Three-photon Rabi model with a Kerr term: can a converged truncation be trusted?

A doublet (σz = ±1, σ₊ = σ₋† = |↑⟩⟨↓|) couples to an untruncated oscillator a. In units of a's quantum,
H = a†a + 0.5σz + 0.00128a†²a² + 0.04(a³ + a†³)(σ₊ + σ₋).
Among the states that H connects to |0,↓⟩ (no quanta), the lowest level seems to settle when a few are kept. Is that plateau the sector's ground energy?

Bounds are rounded outwards (lower ones down, upper ones up). Gaps and percentages come from the printed numbers.

a³σ₊ annihilates |0,↓⟩, and a†³σ₊ and a†³σ₋ alternately generate |0,↓⟩, |3,↑⟩, |6,↓⟩, |9,↑⟩, |12,↓⟩, …. In this chain d(n) = ⟨n|H|n⟩ and β(n) = ⟨n−1|H|n⟩², counting sites from 0.
|6j,↓⟩: d(2j) = 6j − 0.5 + 0.00128(6j)(6j−1) = 0.04608j² + 5.99232j − 0.5, β(2j) = 0.0016(6j)(6j−1)(6j−2).
|6j+3,↑⟩: d(2j+1) = (6j+3) + 0.5 + 0.00128(6j+3)(6j+2) = 0.04608j² + 6.0384j + 3.50768, β(2j+1) = 0.0016(6j+3)(6j+2)(6j+1).
Thus d = −0.5, 3.50768, 5.5384, 9.59216, 11.66896, 15.7688, 17.89168, 22.0376, … and β = 0, 0.0096, 0.192, 0.8064, 2.112, 4.368, 7.8336, 12.768, ….

Cut after sites 1, 2, 3, 4, 6 and 8, the chain gives the upper bounds −0.50239397, −0.50241308, −0.50241334, −0.50241334, −0.50241334 and −0.50241334.

Further along, a flat wave of alternating sign has about this energy:
n | (d(n) + d(n+1))/2 | β(n+1) | β(n+2) | mean d minus both √β
2 | 7.56528 | 0.8064 | 2.112 | 5.21
4 | 13.71888 | 4.368 | 7.8336 | 8.83
10 | 32.73264 | 52.3776 | 68.544 | 17.2
20 | 66.26544 | 381.2256 | 439.296 | 25.8
40 | 140.24304 | 2905.1616 | 3124.8 | 30.4
100 | 417.47184 | 44069.2896 | 45395.712 | −5.52
200 | 1063.83984 | 349066.5696 | 354311.232 | −122
400 | 3047.77584 | 2778645.1296 | 2799502.272 | −292
1000 | 14529.18384 | 43286452.8096 | 43416355.392 | 1361

For any weight q > 0, a link can lower the energy by at most qψ(n)² + (β/q)ψ(n−1)², by a completed square. So H ≥ diag R, with R(n) = d(n) − q(n) − β(n+1)/q(n+1) and q(0) = 0. The weights q(2j) = 0.001(6j)(6j−1) and q(2j+1) = 0.001(6j+3)(6j+2) give
R(2j) = 0.04608j² + 5.99232j − 0.5 − 0.001(6j)(6j−1) − 1.6(6j+1) = 0.01008j² − 3.60168j − 2.1,
R(2j+1) = 0.04608j² + 6.0384j + 3.50768 − 0.001(6j+3)(6j+2) − 1.6(6j+4) = 0.01008j² − 3.5916j − 2.89832.
So the lowest energy is E ≥ R(358) = −323.82744.

Now keep up to 515 sites exact. Positive Schur pivots on those sites prove each lower bound. With S = d(0) − E ≈ 287:
last site kept | lower (pivots) | upper (chain cut there) | gap/S | time
64 | −324 (tail) | 0 | 1.1 | 10 ms
124 | −324 (tail) | −11 | 1.1 | 20 ms
207 | −324 (tail) | −104 | 0.77 | 30 ms
302 | −324 (tail) | −206 | 0.41 | 40 ms
404 | −318.6 | −274.0 | 0.16 | 50 ms
514 | −287.6547 | −287.6520 | 9.4e-6 | 60 ms
(tail): set by the least R further out.

So the plateau is misleading: E lies at least 287.14 below −0.50241334. The last trial state peaks on site 432, |1296,↓⟩, with ⟨a†a⟩ ≈ 1300 and ⟨σz⟩ ≈ −1e-4, where the chain cut after site 8 has ⟨a†a⟩ ≈ 0.00184 and ⟨σz⟩ ≈ −0.999 (uncertified). The first bound is short by 13% of S.